Be²⁺ in a plasma of screening length 5/4

In atomic units and in the continuum, two electrons around a fixed nucleus have H = Σ (pᵢ²/2 − 4y(rᵢ)) + Σ y(rᵢⱼ), with y = e^(−0.8r)/r and one pair. Bound the lowest energy E.

Final and intermediate bounds are rounded outwards (lower ones down, upper ones up). Gaps come from the printed bounds.

1. Hulthén's potential. The s levels of Hulthén's −4δ/(e^(δr) − 1) are −(4/k − kδ/2)₊²/2, for k = 1, 2, …. The same formula with k > ℓ bounds the others, as lowering the centrifugal 1/r² to δ²/(4 sinh²(δr/2)) keeps it solvable. With δ = 0.8 that potential lies below −4y, so without repulsion E ≥ −2·3.6²/2 = −12.96.
δ = 1.6 fits better: with x = 0.8r, y exceeds δ/(e^(δr) − 1) by 0.8e^(−x)(1/x − 1/sinh x) ≤ 0.8x·e^(−x)/6 < 0.8/16. That costs at most 0.2 a particle, and E ≥ −2·(3.2²/2 + 0.2) = −10.64.

2. Bazley's projection. That potential's ground state is (e^(−3.2r) − e^(−4.8r))/r, at −5.12, and everything else lies at least 5.04 higher. In it
⟨e^(0.8r)⟩ = (1/5.6 − 2/7.2 + 1/8.8)/(1/6.4 − 2/8 + 1/9.6) ≤ 1.386,
⟨r·e^(0.8r)⟩ = (1/5.6² − 2/7.2² + 1/8.8²)/(1/6.4 − 2/8 + 1/9.6) ≤ 0.5972.
As 1/y(r₁₂) ≤ (r₁ + r₂)e^(0.8(r₁ + r₂)), Cauchy–Schwarz makes y(r₁₂) at least 1/(2·1.386·0.5972) ≥ 0.6040 times the projector on two such orbitals. With n particles in the orbital, the extra energy is at least 0.6040 (n = 2), 5.04 (n = 1) or 2·5.04 (n = 0). So E ≥ −10.64 + 0.6040 = −10.036.

3. Trial states. In e^(−4r), ⟨y(r)⟩ = 4·4³/8.8² ≥ 3.30578. The distance u = r₁₂ has the density (32u² + 256u³ + 2048u⁴/3)e^(−8u), so ⟨y(r₁₂)⟩ = 4³/(2·8.8²) + 2·4⁴/8.8³ + 4·4⁵/8.8⁴ ≤ 1.8476. Hence E ≤ 2·(4²/2 − 4·3.30578) + 1.8476 ≤ −8.598.
In e^(−3.6r), ⟨y(r)⟩ = 4·3.6³/8² = 2.916 and ⟨y(r₁₂)⟩ = 3.6³/(2·8²) + 2·3.6⁴/8³ + 4·3.6⁵/8⁴ ≤ 1.6111. Hence E ≤ 2·(3.6²/2 − 4·2.916) + 1.6111 ≤ −8.756.

Result: −10.036 ≤ E ≤ −8.756. Relative to the trial state's total binding, 8.756, the gaps are 48.0% (δ = 0.8), 21.5% (δ = 1.6) and 14.6% (Bazley). With one particle fewer the energy is at least −(5.12 + 0.2) = −5.32, so the last one is bound by at least 3.436.

Second case. Two electrons around a fixed nucleus have H = Σ (pᵢ²/2 − 4y(rᵢ)) + Σ y(rᵢⱼ), with y = e^(−1.4r)/r and one pair.

1. Hulthén's potential. With δ = 1.4 that potential lies below −4y, so without repulsion E ≥ −2·3.3²/2 = −10.89.
δ = 2.8 fits better: with x = 1.4r, y exceeds δ/(e^(δr) − 1) by 1.4e^(−x)(1/x − 1/sinh x) ≤ 1.4x·e^(−x)/6 < 1.4/16. That costs at most 0.35 a particle, and E ≥ −2·(2.6²/2 + 0.35) = −7.46.

2. Bazley's projection. That potential's ground state is (e^(−2.6r) − e^(−5.4r))/r, at −3.38, and everything else lies at least 3.38 higher. In it
⟨e^(1.4r)⟩ = (1/3.8 − 2/6.6 + 1/9.4)/(1/5.2 − 2/8 + 1/10.8) ≤ 1.906,
⟨r·e^(1.4r)⟩ = (1/3.8² − 2/6.6² + 1/9.4²)/(1/5.2 − 2/8 + 1/10.8) ≤ 0.9930.
As 1/y(r₁₂) ≤ (r₁ + r₂)e^(1.4(r₁ + r₂)), Cauchy–Schwarz makes y(r₁₂) at least 1/(2·1.906·0.9930) ≥ 0.2641 times the projector on two such orbitals. With n particles in the orbital, the extra energy is at least 0.2641 (n = 2), 3.38 (n = 1) or 2·3.38 (n = 0). So E ≥ −7.46 + 0.2641 ≥ −7.196.

3. Trial states. In e^(−4r), ⟨y(r)⟩ = 4·4³/9.4² ≥ 2.89723. The distance u = r₁₂ has the density (32u² + 256u³ + 2048u⁴/3)e^(−8u), so ⟨y(r₁₂)⟩ = 4³/(2·9.4²) + 2·4⁴/9.4³ + 4·4⁵/9.4⁴ ≤ 1.5033. Hence E ≤ 2·(4²/2 − 4·2.89723) + 1.5033 ≤ −5.674.
In e^(−3.4r), ⟨y(r)⟩ = 4·3.4³/8.2² ≥ 2.33813 and ⟨y(r₁₂)⟩ = 3.4³/(2·8.2²) + 2·3.4⁴/8.2³ + 4·3.4⁵/8.2⁴ ≤ 1.1790. Hence E ≤ 2·(3.4²/2 − 4·2.33813) + 1.1790 ≤ −5.966.

Result: −7.196 ≤ E ≤ −5.966. Relative to the trial state's total binding, 5.966, the gaps are 82.5% (δ = 1.4), 25.0% (δ = 2.8) and 20.6% (Bazley). With one particle fewer the energy is at least −(3.38 + 0.35) = −3.73, so the last one is bound by at least 2.236.

Third case. Two electrons around a fixed nucleus have H = Σ (pᵢ²/2 − 4y(rᵢ)) + Σ y(rᵢⱼ), with y = e^(−2r)/r and one pair.

1. Hulthén's potential. With δ = 2 that potential lies below −4y, so without repulsion E ≥ −2·3²/2 = −9.
δ = 4 fits better: with x = 2r, y exceeds δ/(e^(δr) − 1) by 2e^(−x)(1/x − 1/sinh x) ≤ 2x·e^(−x)/6 < 2/16. That costs at most 0.5 a particle, and E ≥ −2·(2²/2 + 0.5) = −5.

2. Bazley's projection. That potential's ground state is (e^(−2r) − e^(−6r))/r, at −2, and everything else lies at least 2 higher. In it
⟨e^(2r)⟩ = (1/2 − 2/6 + 1/10)/(1/4 − 2/8 + 1/12) = 3.2,
⟨r·e^(2r)⟩ = (1/2² − 2/6² + 1/10²)/(1/4 − 2/8 + 1/12) ≤ 2.454.
As 1/y(r₁₂) ≤ (r₁ + r₂)e^(2(r₁ + r₂)), Cauchy–Schwarz makes y(r₁₂) at least 1/(2·3.2·2.454) ≥ 0.06367 times the projector on two such orbitals. With n particles in the orbital, the extra energy is at least 0.06367 (n = 2), 2 (n = 1) or 2·2 (n = 0). So E ≥ −5 + 0.06367 ≥ −4.937.

3. Trial states. In e^(−4r), ⟨y(r)⟩ = 4·4³/10² = 2.56. The distance u = r₁₂ has the density (32u² + 256u³ + 2048u⁴/3)e^(−8u), so ⟨y(r₁₂)⟩ = 4³/(2·10²) + 2·4⁴/10³ + 4·4⁵/10⁴ = 1.2416. Hence E ≤ 2·(4²/2 − 4·2.56) + 1.2416 ≤ −3.238.
In e^(−3.2r), ⟨y(r)⟩ = 4·3.2³/8.4² ≥ 1.85759 and ⟨y(r₁₂)⟩ = 3.2³/(2·8.4²) + 2·3.2⁴/8.4³ + 4·3.2⁵/8.4⁴ ≤ 0.85562. Hence E ≤ 2·(3.2²/2 − 4·1.85759) + 0.85562 ≤ −3.765.

Result: −4.937 ≤ E ≤ −3.765. Relative to the trial state's total binding, 3.765, the gaps are 139% (δ = 2), 32.8% (δ = 4) and 31.1% (Bazley). With one particle fewer the energy is at least −(2 + 0.5) = −2.5, so the last one is bound by at least 1.265.